Casimir bounds for Fe₁₄ as a polyhedron of 8 triangles and 8 quadrilaterals

All 14 sites are Fe³⁺ (s = 5/2). H = Σ J Sᵢ·Sⱼ over 28 bonds (model values, cm⁻¹):
J = 30 on the path 1–2–…–14, 1–3, 1–5, 1–9, 2–4, 2–8, 3–5, 4–7, 6–9, 6–11, 7–12, 8–14, 10–13, 10–14, 11–13, 12–14
Bound E₀, the lowest of its 7.8×10¹⁰ energies, by splitting H into solvable pieces.

Bounds, including those in the coupled state's steps, are rounded outwards (lower ones down, upper ones up). Gaps, the slack and its shares come from the printed numbers.

If H is a sum of pieces, E₀ is at least the sum of their lowest eigenvalues. S(A) sums the spins on the sites A, so S(A)² = Σ s(s+1) + 2Σ Sᵢ·Sⱼ. Two such spins of sizes a and b, coupled to c (written a ⊗ b → c), have S(A)·S(B) = [c(c+1) − a(a+1) − b(b+1)]/2. Images are under the 16 symmetries generated by (1 2)(4 5)(6 7)(8 9)(10 14)(11 12), (1 5 4 2)(6 7 8 9)(10 11 12 14) and (1 10)(2 11)(3 13)(4 12)(5 14)(6 8).

Minimizing each bond, E₀ ≥ −28×30×(5/2)×(5/2 + 1) = −7350. That would need S₁·S(2,3,5,9) = −4×8.75 = −35, below its minimum −27.5.

A star is a site with some of its neighbours. A linear program shares the couplings among stars:
  15 S₁·S(2,3,5,9) ≥ −15×(5/2)×(10 + 1) = −412.5 [8 images]
  15 S₃·S(1,2,4,5) ≥ −15×(5/2)×(10 + 1) = −412.5; likewise S₁₃·S(10,11,12,14)
  15 S₆·S(5,7,9,11) ≥ −15×(5/2)×(10 + 1) = −412.5; likewise S₇·S(4,6,8,12), S₈·S(2,7,9,14) and S₉·S(1,6,8,10)
Pairs in several pieces get their full J: 2×15 = 30 on 1–2, 1–3, 1–9, 6–7 (and pairs equivalent by symmetry). So E₀ ≥ −8×412.5 − 2×412.5 − 4×412.5 = −5775. No weights do better: ⟨Sᵢ·Sⱼ⟩ = −6.5625 on 1–2; −6.875 on 1–3; −7.5 on 1–9; −6.25 on 6–7 (and images) obeys all such inequalities at this energy. But it makes S(1,2,3)² = 26.25 + 2×(−6.5625 − 2×6.875) = −14.375, below its minimum 0.75.

Adding triangles:
  15 S₆·S(5,7,9,11) ≥ −15×(5/2)×(10 + 1) = −412.5; likewise S₇·S(4,6,8,12), S₈·S(2,7,9,14) and S₉·S(1,6,8,10)
  7.5 S₁·S(2,5,9) ≥ −7.5×(5/2)×(15/2 + 1) = −159.375 [8 images]
  7.5 S(1,2,3)² ≥ 7.5×(1/2)×(3/2) = 5.625 [8 images]
  7.5 S₆·S(5,11) ≥ −7.5×(5/2)×(5 + 1) = −112.5; likewise S₇·S(4,12), S₈·S(2,14) and S₉·S(1,10)
Pairs in several pieces get their full J: 15 + 2×7.5 = 30 on 1–2, 1–9; 2×15 = 30 on 1–3, 6–7 (and pairs equivalent by symmetry). Subtract the squares' s(s+1) terms, 180×8.75 = 1575. So E₀ ≥ −4×412.5 − 8×159.375 + 8×5.625 − 4×112.5 − 1575 = −4905. Bicliques such as S(1,4)·S(2,3,5) gain nothing.

S(A)², S(B)² and S(A)·S(B) commute, so mixed pieces are solvable too, bonded or not:
  11.2 S₁·S(2,3,5,9) + 1.75 S(2,3,5,9)² is least at 5/2 ⊗ 8 → 11/2: 11.2×(−22.5) + 1.75×72 = −126 [8 images]
  3.1 S₃·S(1,2,4,5) + 0.9 S(1,2,4,5)² is least at 5/2 ⊗ 4 → 3/2: 3.1×(−12.5) + 0.9×20 = −20.75 [2 images]
  −3.5 S₆·S(1,3,4,5) + 1.45 S(1,3,4,5)² is least at 5/2 ⊗ 3 → 11/2: −3.5×7.5 + 1.45×12 = −8.85 [8 images]
  15 S₆·S(5,7,9,11) ≥ −15×(5/2)×(10 + 1) = −412.5; likewise S₇·S(4,6,8,12), S₈·S(2,7,9,14) and S₉·S(1,6,8,10)
  7.3 S₆·S(5,11) ≥ −7.3×(5/2)×(5 + 1) = −109.5; likewise S₇·S(4,12), S₈·S(2,14) and S₉·S(1,10)
  −14.6 S₁·S₄ ≥ −14.6×(5/2)×(5/2) = −91.25; likewise S₂·S₅, S₁₀·S₁₂ and S₁₁·S₁₄
Pairs in several pieces get their full J: 2×11.2 + 2×2.9 + 1.8 = 30 on 1–2; 11.2 + 2×3.5 + 3.1 + 3×2.9 = 30 on 1–3; 2×3.5 + 2×2.9 + 1.8 − 14.6 = 0 on 1–4; 3.5 − 3.5 = 0 on 1–6, 3–6; 15 + 11.2 + 7.3 − 3.5 = 30 on 1–9; 2×15 = 30 on 6–7 (and pairs equivalent by symmetry). Subtract the squares' s(s+1) terms, 109.6×8.75 = 959. So E₀ ≥ −8×126 − 2×20.75 − 8×8.85 − 4×412.5 − 4×109.5 − 4×91.25 − 959 = −4532.3.

Any state's mean energy bounds E₀ from above. A collinear state with 2, 5, 7, 9, 11, 14 down frustrates 1–3, 3–4, 10–13, 12–13 and gives −24×187.5 + 4×187.5 = −3750. In a coupled state Sᵢ acts as gᵢS(A) (projection theorem), with g = 1 at first. Joining A to B adds the energy K times the product S(A)·S(B), where K = Σ J gᵢgⱼ over the bonds between them:
  Align S(1,8) to 5: g = 1/2.
  Align S(2,5) to 5: g = 1/2.
  Align S(9,14) to 5: g = 1/2.
  Align S(10,12) to 5: g = 1/2.
  S(2,5) with S₃, 5 ⊗ 5/2 → 11/2: product (35.75 − 30 − 8.75)/2 = −1.5, K = 2×30×(1/2) = 30, energy −45; g scales by (30 − 1.5)/35.75 = 114/143 and 29/143.
  S(2,3,5) with S₇, 11/2 ⊗ 5/2 → 8: product (72 − 35.75 − 8.75)/2 = 13.75, K = 0, energy 0; g scales by (35.75 + 13.75)/72 = 11/16 and 5/16.
  S(2,3,5,7) with S₄, 8 ⊗ 5/2 → 11/2: product (35.75 − 72 − 8.75)/2 = −22.5, K = 2×30×(57/208) + 30×(29/208) + 30×(5/16) = 30, energy −675; g scales by (72 − 22.5)/35.75 = 18/13 and −5/13.
  S(2,3,4,5,7) with S(9,14), 11/2 ⊗ 5 → 21/2: product (120.75 − 35.75 − 30)/2 = 27.5, K = 0, energy 0; g scales by (35.75 + 27.5)/120.75 = 11/21 and 10/21.
  S(1,8) with S(2,3,4,5,7,9,14), 5 ⊗ 21/2 → 11/2: product (35.75 − 30 − 120.75)/2 = −57.5, K = 3×30×(1881/9464)×(1/2) + 30×(957/9464)×(1/2) + 3×30×(5/21)×(1/2) + 30×(165/728)×(1/2) > 24.5747, energy < −1413.04; g scales by (30 − 57.5)/35.75 = −10/13 and 23/13.
  S(1…5,7,8,9,14) with S₁₁, 11/2 ⊗ 5/2 → 8: product (72 − 35.75 − 8.75)/2 = 13.75, K = 0, energy 0; g scales by (35.75 + 13.75)/72 = 11/16 and 5/16.
  S(1…5,7,8,9,11,14) with S₆, 8 ⊗ 5/2 → 11/2: product (35.75 − 72 − 8.75)/2 = −22.5, K = 30×(475893/1968512) + 30×(41745/151424) + 30×(1265/4368) + 30×(5/16) > 33.5862, energy < −755.68; g scales by (72 − 22.5)/35.75 = 18/13 and −5/13.
  S(1…9,11,14) with S₁₃, 11/2 ⊗ 5/2 → 6: product (42 − 35.75 − 8.75)/2 = −1.25, K = 30×(45/104) + 30×(3795/9464) > 25.010, energy < −31.26; g scales by (35.75 − 1.25)/42 = 23/28 and 5/28.
  S(1…9,11,13,14) with S(10,12), 6 ⊗ 5 → 1: product (2 − 42 − 30)/2 = −35, K = 30×(8641215/27559168)×(1/2) + 3×30×(87285/264992)×(1/2) + 2×30×(1035/2912)×(1/2) + 2×30×(5/28)×(1/2) > 35.5456, energy < −1244.09.
So E₀ ≤ −45 − 675 − 1413.04 − 755.68 − 31.26 − 1244.09 < −4164.0, with S = 1.

method | certified E₀ | relative gap to −4321.7
28 bonds | ≥ −7350.0 | 70%
+ 154 stars | ≥ −5775.0 | 34%
+ 8 triangles | ≥ −4905.0 | 13%
+ 23 bicliques | ≥ −4905.0 | 13%
30 pieces as above | ≥ −4532.3 | 4.9%
best mixed pieces found on pairs, ≤ 6 connected sites, stars or bicliques (0.2 s) | ≥ −4518.5 | 4.6%
SDP, ⟨O†O⟩ ≥ 0 for O linear in the spins (14 moments, <0.1 s) | ≥ −5474.6 | 27%
SDP, O quadratic (384 moments, 0.6 s) | ≥ −4339.0 | 0.40%
collinear | ≤ −3750.0 | 13%
coupled | ≤ −4164.0 | 3.6%
matrix-product state (80 multiplets kept, S = 1, 7 s) | ≤ −4321.7 | 0

Uncertified ⟨Sᵢ·Sⱼ⟩, averaged over images, in the matrix-product state (coupled state in brackets): −6.15 (−5.97) on 1–2, −1.90 (−1.85) on 1–3, −6.63 (−6.27) on 1–9, −6.66 (−6.52) on 6–7. The last split's slack, −4321.7 + 4532.3 = 210.6, divides among its pieces by how far their means in that state (from unrounded correlations) exceed their minima:
piece | mean | minimum | share with images
15 S₆·S(5,7,9,11) | −398.6 | −412.5 | 26%
−3.5 S₆·S(1,3,4,5) + 1.45 S(1,3,4,5)² | −2.0 | −8.85 | 26%
7.3 S₆·S(5,11) | −96.7 | −109.5 | 24%
11.2 S₁·S(2,3,5,9) + 1.75 S(2,3,5,9)² | −122.3 | −126 | 14%
3.1 S₃·S(1,2,4,5) + 0.9 S(1,2,4,5)² | −14.3 | −20.75 | 6%
−14.6 S₁·S₄ | −89.7 | −91.25 | 3%
Rounding makes the shares total 99%.